The 4dσ level of MgH¹²⁺ at R = 1.2 bohr

An electron in ℝ³ has H = −½Δ − 12/r_A − 1/r_B in atomic units, with A and B fixed 1.2 apart. In ξ = (r_A+r_B)/1.2 and η = (r_B−r_A)/1.2, 4dσ has axial angular momentum m = 0, one node in ξ and 2 nodes in η. We enclose the 4dσ eigenvalue E.

Bounds are rounded outwards (lower ones down, upper ones up). Gaps and percentages come from the printed numbers, unless stated otherwise.

At R = 0 the level is the 4d state of charge 13, at −169/32. 2sσ, 3pσ and 4dσ never cross, so at large R they end at −18 (n = 2 on A), −8 (n = 3 on A) and −9/2 (n = 4 on A), 4dσ with parabolic numbers n₁ = 1, n₂ = 2.

With E = −(25/18)p², 2r_Ar_B(H−E) splits into
X = −∂(ξ²−1)∂ + p²(ξ²−1) − 15.6ξ on ξ > 1 and Y = −∂(1−η²)∂ + p²(1−η²) − 13.2η on |η| < 1.
Let α be X's second eigenvalue, and β Y's third. Both grow with p, and they cancel at the p of 4dσ. So any p and λ with α ≥ λ ≥ −β prove E ≥ −(25/18)p², and the reverse inequalities prove the reverse.

For a lower bound take p = 1.96 and λ = −10.7, and put ν = 15.6/2p = 195/49 and x = 3.92(ξ−1). Expand in Laguerre functions, f = e^(−x/2) Σ cₖLₖ(x). X is the diagonal 7.84(k+1/2) − ν(ν−1) − 15.6, plus D†D with D = x d/dx + x/2 − 146/49. D†D is a sum of squares that link neighbouring k. Dropping the squares that reach k ≥ 4 can only lower X + 10.7. It leaves a diagonal tail ≥ 18.5 and this form, exact in the proof and rounded here:
−12.84c₀² − 4.998c₁² + 2.842c₂² + 10.68c₃² + (2.980c₀ + c₁)² + (1.980c₁ + 2c₂)² + (0.9796c₂ + 3c₃)².
Gaussian elimination, here and below on the exact form, gives the pivots −3.96 (c₀), 2.16 (c₁), 0.556 (c₂), 4.16 (c₃). Each negative one counts an eigenvalue under λ, and with one negative pivot, α ≥ −10.7.

On series Σ (2l+1)uₗPₗ(η) of Legendre polynomials, Y − 10.7 has the form Σ [(2l+1)(l²+l−23.9)uₗ² + 13.2(l+1)(uₗ−uₗ₊₁)² + 3.8416(l+1)(l+2)(uₗ−uₗ₊₂)²/(2l+3)]. Dropping the squares that reach l ≥ 8 leaves a tail ≥ 48.1 and this symmetric 8×8 band matrix:
l | diagonal | to l+1 | to l+2 | pivot
0 | −8.139 | −13.2 | −2.561 | −8.14
1 | −21.49 | −26.4 | −4.610 | −0.0819
2 | −14.35 | −39.6 | −6.586 | 6031
3 | 22.25 | −52.8 | −8.537 | 37.9
4 | 100.8 | −66 | −10.48 | 30.8
5 | 233.2 | −79.2 | −12.41 | 35.5
6 | 417.4 | −92.4 | – | 99.2
7 | 586.3 | – | – | 413
With 2 negative pivots, β ≥ 10.7 and E ≥ −(25/18)(1.96)² ≥ −5.336.

For an upper bound keep every square, but set the coefficients with k ≥ 4 or l ≥ 8 to zero, which can only raise α and β. At p = 1.95, λ = −10.75 and ν = 4, X + 10.75 gives
−12.95c₀² − 5.15c₁² + 2.65c₂² + 10.45c₃² + (3c₀ + c₁)² + (2c₁ + 2c₂)² + (c₂ + 3c₃)²,
with pivots −3.95 (c₀), 2.13 (c₁), 0.133 (c₂), −48.3 (c₃), so α < −10.75. Y − 10.75 gives Σ [(2l+1)(l²+l−23.95)uₗ² + 13.2(l+1)(uₗ−uₗ₊₁)² + 3.8025(l+1)(l+2)(uₗ−uₗ₊₂)²/(2l+3)]:
l | diagonal | to l+1 | to l+2 | pivot
0 | −8.215 | −13.2 | −2.535 | −8.22
1 | −21.69 | −26.4 | −4.563 | −0.477
2 | −14.70 | −39.6 | −6.519 | 1031
3 | 21.76 | −52.8 | −8.45 | 36.1
4 | 100.1 | −66 | −10.37 | 26.0
5 | 232.5 | −79.2 | −12.29 | −4.46
6 | 430.8 | −92.4 | – | 3157
7 | 707.1 | – | – | 727
With 3 negative pivots, β < 10.75 and E < −5.281.

Keeping N Laguerre and L Legendre terms, and tuning p, gives these bounds on E. The spreads are the distances between the two bounds on α, and on β, at the true p.
N | L | α spread | β spread | lower | upper | gap/(−E) | time
0 | 0 | – | – | −23.3 | none | – | 6 ms
3 | 4 | 0.2 | 5 | −7.39 | −4.73 | 50% | 10 ms
3 | 6 | 0.2 | 0.4 | −5.51 | −5.27 | 4.5% | 10 ms
4 | 8 | 9×10⁻⁷ | 0.003 | −5.3238 | −5.3226 | 0.023% | 9 ms
4 | 10 | 9×10⁻⁷ | 3×10⁻⁶ | −5.3227050 | −5.3227033 | 3.2×10⁻⁵% | 8 ms
5 | 12 | 1×10⁻⁸ | 1×10⁻⁹ | −5.3227035548 | −5.3227035499 | 9.2×10⁻⁸% | 10 ms
The first row, with no squares, solves 6p + 7.8/p − 60.84/p² = 22.8. With long cuts but one whole group of squares omitted, the bound is −14.1 without 13.2(1−η) (165% too low), −6.75 without D†D (27% too low) and −6.57 without p²(1−η²) (23% too low).

Uncertified, the eigenfunctions of X and Y for 4dσ have ⟨ξ⟩ = 1.822, ⟨ξ²⟩ = 4.062, ⟨η⟩ = −0.117 and ⟨η²⟩ = 0.352. So ⟨1/r_A⟩ = (5/3)(1.822 − 0.117)/(4.062 − 0.352) = 0.766, ⟨1/r_B⟩ = (5/3)(1.822 + 0.117)/(4.062 − 0.352) = 0.871. Their unrounded values give ⟨−½Δ⟩ = 4.74 and, by the virial theorem, dE/dR = 0.49.

Changing the number of ξ nodes from 1, cuts that reach a gap of 0.01% before rounding give:
level | ξ, η nodes | p | N | L | E
3dσ | 0, 2 | 2.6 | 3 | 9 | [−9.6708, −9.6702]
4dσ | 1, 2 | 2.0 | 4 | 9 | [−5.3228, −5.3227]
5dσ | 2, 2 | 1.6 | 5 | 8 | [−3.3894, −3.3890]
6dσ | 3, 2 | 1.3 | 7 | 8 | [−2.3493, −2.3491]
7dσ | 4, 2 | 1.1 | 11 | 8 | [−1.7247, −1.7245]
Written as −169/(2(n−δ)²), their midpoints have the quantum defects δ ≈ 0.044, 0.016, 0.007, 0.003 and 0.0002.